A one-dimensional cluster ABCD with contact forces

The real line holds one particle A of mass 5, one particle B of mass 1, one particle C of mass 1 and one particle D of mass 5. H = Σpᵢ²/2mᵢ + Σgᵢⱼδ(xᵢ − xⱼ) over six pairs (ħ = 1), where g(AB) = 1, g(AC) = −4, g(AD) = −1, g(BC) = −2, g(BD) = −1 and g(CD) = −1. Is ABCD stable, and where is the bottom E of its spectrum?

Decimal bounds, including those on the margin of stability, are rounded outwards (lower ones down, upper ones up). Percentages come from the printed bounds.

A pair of reduced mass μ has the cusp exp(−κ|x|), with κ = −μg: κ(AB) = −1 × 5/6 = −5/6, κ(AC) = 4 × 5/6 = 10/3, κ(AD) = 1 × 5/2 = 5/2, κ(BC) = 2 × 1/2 = 1, κ(BD) = 1 × 5/6 = 5/6 and κ(CD) = 1 × 5/6 = 5/6. So AC is bound at −½ × 10/3 × 4 = −20/3, AD is bound at −½ × 5/2 × 1 = −5/4, BC is bound at −½ × 1 × 2 = −1, BD is bound at −½ × 5/6 × 1 = −5/12 and CD is bound at −½ × 5/6 × 1 = −5/12.

Hall–Post: the internal kinetic energy is the sum of the pairs' relative ones with weights (mᵢ + mⱼ)/12, and each weight divides that pair's energy. Dropping the AB repulsion leaves E ≥ −(20/3)/(1/2) − (5/4)/(5/6) − 1/(1/6) − (5/12)/(1/2) − (5/12)/(1/2) = −45/2 = −22.5000.

Barta: E is at least the least Hψ/ψ of any positive ψ. The product ψ of the six cusps cancels every δ, and decays in each gap at the rate a = Σκ of the pairs spanning it. With vᵢ = −∂ᵢ ln ψ/mᵢ, the twelve orderings up to reflection have
ordering | a | v | Hψ/ψ = −Σ½mv² | probability, rounded to sum to 1
ABCD | 5, 23/3, 25/6 | −1, −8/3, 7/2, 5/6 | −167/12 | 0.0188
ABDC | 5, 23/3, 31/6 | −1, −8/3, 1/2, 31/6 | −721/36 | 0.0152
ACBD | 5, 7/2, 25/6 | −1, 3/2, −2/3, 5/6 | −67/12 | 0.0411
ACDB | 5, 7/2, 1 | −1, 3/2, 1/2, 1 | −19/4 | 0.1714
ADBC | 5, 25/6, 31/6 | −1, 1/6, −1, 31/6 | −197/12 | 0.0279
ADCB | 5, 25/6, 1 | −1, 1/6, 19/6, 1 | −97/12 | 0.1440
BACD | 1, 23/3, 25/6 | −1, −4/3, 7/2, 5/6 | −461/36 | 0.0939
BADC | 1, 23/3, 31/6 | −1, −4/3, 1/2, 31/6 | −227/12 | 0.0757
BCAD | 1, 25/6, 25/6 | −1, −19/6, 0, 5/6 | −29/4 | 0.1728
BDAC | 1, 7/2, 31/6 | −1, −1/2, −1/3, 31/6 | −59/4 | 0.1659
CABD | 31/6, 7/2, 25/6 | −31/6, 1/3, −2/3, 5/6 | −187/12 | 0.0398
CBAD | 31/6, 25/6, 25/6 | −31/6, 1, 0, 5/6 | −187/12 | 0.0335
The least value, in ABDC, proves E ≥ −721/36 ≥ −20.0278. The probabilities go as 1/Πa, and averaging with their unrounded values gives E ≤ −10.7072.

The v need not be a gradient. Squaring ∂ᵢ + mᵢvᵢ proves E ≥ −max Σ½mv² whenever the separation speeds of two neighbours, before and after their exchange, add up to at least −2g: −2 for AB, 8 for AC, 2 for AD, 4 for BC, 2 for BD and 2 for CD. The optimum rounds to this, with v reversed and negated in mirror images.
ordering | v | Σ½mv²
ABCD | −0.91, −2.88, 2.46, 0.99 | 11.6935
ABDC | −0.62, −2.49, 0.35, 3.82 | 11.6635
ACBD | −1.61, 1.74, 0.4, 1.19 | 11.6143
ACDB | −1.58, 1.97, 0.78, 1.99 | 11.6825
ADBC | −0.91, 0.18, −0.66, 4.3 | 11.61405
ADCB | −1.2, 0.09, 3.28, 2.32 | 11.69065
BACD | −1.3, −1.33, 2.71, 1.04 | 11.6433
BADC | −0.9, −1.03, 0.39, 4.06 | 11.6793
BCAD | −2.18, −3.73, 0.23, 0.94 | 11.6739
BDAC | −1.35, −0.6, −0.02, 4.43 | 11.6247
CABD | −4.45, 0.2, −0.46, 0.79 | 11.6673
CBAD | −4.35, 1.2, −0.14, 0.77 | 11.7125
In BDAC, for instance, BD has 0.75 + 1.25 = 2 with DBAC, DA has 0.58 + 1.42 = 2 with BADC and AC has 4.45 + 3.55 = 8 with BDCA. Hence E ≥ −11.7125.

For an upper bound, let the rate in a gap depend freely on the two groups that it separates: a = 6.1 for A–BCD, 1.5 for B–ACD, 4.6 for C–ABD, 4.7 for D–ABC, 7.6 for AB–CD, 4.4 for AC–BD and 4.8 for AD–BC.
ordering | probability, rounded to sum to 1 | v | Σ½mv² | contacts Σga
ABCD | 0.0238 | −1.22, −1.5, 2.9, 0.94 | 11.26 | 6.1 − 15.2 − 4.7 = −13.8
ABDC | 0.0243 | −1.22, −1.5, 0.6, 4.6 | 16.33 | 6.1 − 7.6 − 4.6 = −6.1
ACBD | 0.0412 | −1.22, 1.7, −0.3, 0.94 | 7.420 | −24.4 − 8.8 − 4.7 = −37.9
ACDB | 0.1290 | −1.22, 1.7, 0.58, 1.5 | 7.132 | −24.4 − 4.4 − 1.5 = −30.3
ADBC | 0.0386 | −1.22, 0.26, 0.2, 4.6 | 14.49 | −6.1 − 4.8 − 9.2 = −20.1
ADCB | 0.1182 | −1.22, 0.26, 3.3, 1.5 | 10.46 | −6.1 − 4.8 − 3 = −13.9
BACD | 0.0969 | −1.5, −1.22, 2.9, 0.94 | 11.26 | 1.5 − 30.4 − 4.7 = −33.6
BADC | 0.0990 | −1.5, −1.22, 0.6, 4.6 | 16.33 | 1.5 − 7.6 − 4.6 = −10.7
BCAD | 0.1534 | −1.5, −3.3, 0.02, 0.94 | 8.780 | −3 − 19.2 − 4.7 = −26.9
BDAC | 0.1710 | −1.5, −0.58, −0.04, 4.6 | 12.55 | −1.5 − 4.4 − 18.4 = −24.3
CABD | 0.0546 | −4.6, 0.04, −0.3, 0.94 | 12.84 | −18.4 + 4.4 − 4.7 = −18.7
CBAD | 0.0500 | −4.6, −0.2, 0.02, 0.94 | 12.81 | −9.2 + 4.8 − 4.7 = −9.1
The unrounded entries give E ≤ −11.2081, and sums of 3, 8 and 24 such functions give −11.2696, −11.3269 and −11.3524 (0.64 s).

Against E ≤ −11.3524, relative gaps are 98% for Hall–Post, 76% for Barta and 2.7% for the unrounded v, whose bound is −11.6627 (10 ms). Dropping the AB repulsion lowers that to −12.810. Uncertified, the optimum's multipliers (and the trial state) give probability 0.172 (0.173) to BDAC, 0.131 (0.148) to BCAD and 0.097 (0.117) to ACDB, the trial state's three likeliest orderings, while ⟨δ⟩ is 0.89 (1.02) for AB, 3.59 (3.57) for AC, 3.24 (3.36) for AD, 1.45 (1.26) for BC, 1.25 (1.28) for BD and 2.43 (2.30) for CD.

The same bound on the fragments gives thresholds of at least −9.9408 for B + ACD, at least −7.4907 for D + ABC, −85/12 for AC + BD, at least −2.4624 for A + BCD, −9/4 for AD + BC, at least −1.3559 for C + ABD and −5/12 for AB + CD. So ABCD is stable, by at least 1.4116, or about 12% of |E|.